Bounds from concavity in the Hubbard model on the stub chain at n = 2/3

Spin-½ electrons move on an infinite one-dimensional lattice with sites A, B and C in each cell. Each cell's bonds, with the far end's cell offset in brackets, are of two types:
  α (backbone): A–B, B–A(1), with t = 1
  β (stubs): A–C, with t = 2
Coordination numbers are 3 for A, 2 for B, and 1 for C.

  H = −Σ_bonds t T_ij + Σ_sites U d_i,

with T_ij = Σ_σ (c†_iσ c_jσ + h.c.), n_i = n_i↑ + n_i↓ and d_i = n_i↑ n_i↓. Here U = 12. There are n = 2/3 electrons per site, or 2 per cell, and e is the ground-state energy per site. What do energy bounds at other values of U prove about w = ⟨∂H/∂U⟩ per site, in any ground state at U = 12?

Bounds on e and w are rounded outwards (lower ones down, upper ones up). Gaps come from the printed numbers.

Here w = (1/3)⟨d_i on A⟩ + (1/3)⟨d_i on B⟩ + (1/3)⟨d_i on C⟩, averaged over equivalent terms. The ground state at U = 12 is a trial state at any other U, so e(U) ≤ e(12) + (U − 12)w. A lower bound at a larger U therefore limits w from below, and one at a smaller U from above.

Lower bounds come from Anderson's argument. In a symmetry-averaged state equivalent terms have equal means, so one cell of H − μ Σ n_i has the same mean as any cluster operator h with the same total coefficient for each type of term. That mean is at least the lowest level of h over all particle numbers. The coefficients are optimized on the sites B0 A1 B1 C1, and then on A0 B0 C0 A1 B1 C1 A2 C2, there with T_ij and S_i·S_j allowed on further pairs (S_i the spin at i), in 8 s a point. Sites are named by position, so B1 is site B of cell 1. Upper bounds are from matrix-product states of bond dimension up to 56. The gap between the two is given relative to the energy that the upper bound gains over uncorrelated sites, filled at random so as to minimize just the on-site terms. These have energy 0.

At U = 12, with sites numbered from 1 as listed, the coefficients on four sites, at μ = 0.48, round to
  h = −2(T_12 + T_23)/2 − 2 T_24 + 12 d_2 + 12(d_1 + d_3)/2 + 12 d_4 − 0.48 n_2 − 0.48(n_1 + n_3)/2 − 0.48 n_4.
With 0, 1, 2, … electrons the lowest levels are about 0.00, −2.89, −4.035, −4.034, −2.99, 2.63, 8.52, 19.47, 33.12. The proved minimum gives e ≥ [−4.0347 + 0.48 × 2]/3 = −1.0249. A separate certificate, not shown, has less rounded coefficients, and its own minimum over all particle numbers gives −1.0248.

At U = 24, the coefficients on four sites, at μ = 0.5, round to
  h = −2(T_12 + T_23)/2 − 2 T_24 + 24 d_2 + 24(d_1 + d_3)/2 + 24 d_4 − 0.5 n_2 − 0.5(n_1 + n_3)/2 − 0.5 n_4.
The levels are about 0.00, −2.91, −3.795, −3.794, −2.32, 9.34, 21.18, 43.43, 69.00. The proved minimum gives e ≥ [−3.7947 + 0.5 × 2]/3 ≥ −0.9316. A separate certificate with less rounded coefficients gives −0.9314.

The table's other lower bounds, including all those on 8 sites, come from separate certificates that are not shown. Unless stated otherwise, what follows uses the better lower bound in each row.
U | lower bound, 4 sites | lower bound, 8 sites | upper bound | gap
0 | −1.6330 | −1.6230 | – | –
3 | −1.3380 | −1.3164 | – | –
6 | −1.1731 | −1.1428 | −1.1327 | 0.89%
9 | −1.0805 | −1.0458 | – | –
12 | −1.0248 | −0.9892 | −0.9710 | 1.9%
18 | −0.9636 | −0.9300 | – | –
24 | −0.9314 | −0.9005 | −0.8875 | 1.5%
36 | −0.8985 | −0.8712 | – | –
48 | −0.8818 | −0.8568 | – | –

The chords from U = 12 are:
  to 0: w ≤ (−0.9710 + 1.6230)/12 ≤ 0.055
  to 3: w ≤ (−0.9710 + 1.3164)/9 ≤ 0.039
  to 6: w ≤ (−0.9710 + 1.1428)/6 ≤ 0.029
  to 9: w ≤ (−0.9710 + 1.0458)/3 ≤ 0.025
  to 18: w ≥ (−0.9300 + 0.9710)/6 ≥ 0.006
  to 24: w ≥ (−0.9005 + 0.9710)/12 ≥ 0.005
  to 36: w ≥ (−0.8712 + 0.9710)/24 ≥ 0.004
  to 48: w ≥ (−0.8568 + 0.9710)/36 ≥ 0.003
So 0.006 ≤ w ≤ 0.025, from U = 18 and 9. The trial state has 0.015 (uncertified). With four sites the range is 0.003 to 0.034.

At U = 6 the best chords go to 9 and 3: w ≥ (−1.0458 + 1.1327)/3 ≥ 0.028 and w ≤ (−1.1327 + 1.3164)/3 ≤ 0.062, against 0.044 in the trial state.
At U = 24 the best chords go to 36 and 18: w ≥ (−0.8712 + 0.8875)/12 ≥ 0.001 and w ≤ (−0.8875 + 0.9300)/6 ≤ 0.008, against 0.003 in the trial state.
Thus w falls by at least 0.02 from U = 6 to 24. Concavity also fills in the table: e(15) is at least the average of −0.9892 and −0.9300, so at least −0.9596, and at most −0.9710 + 3 × (0.025) ≤ −0.8960.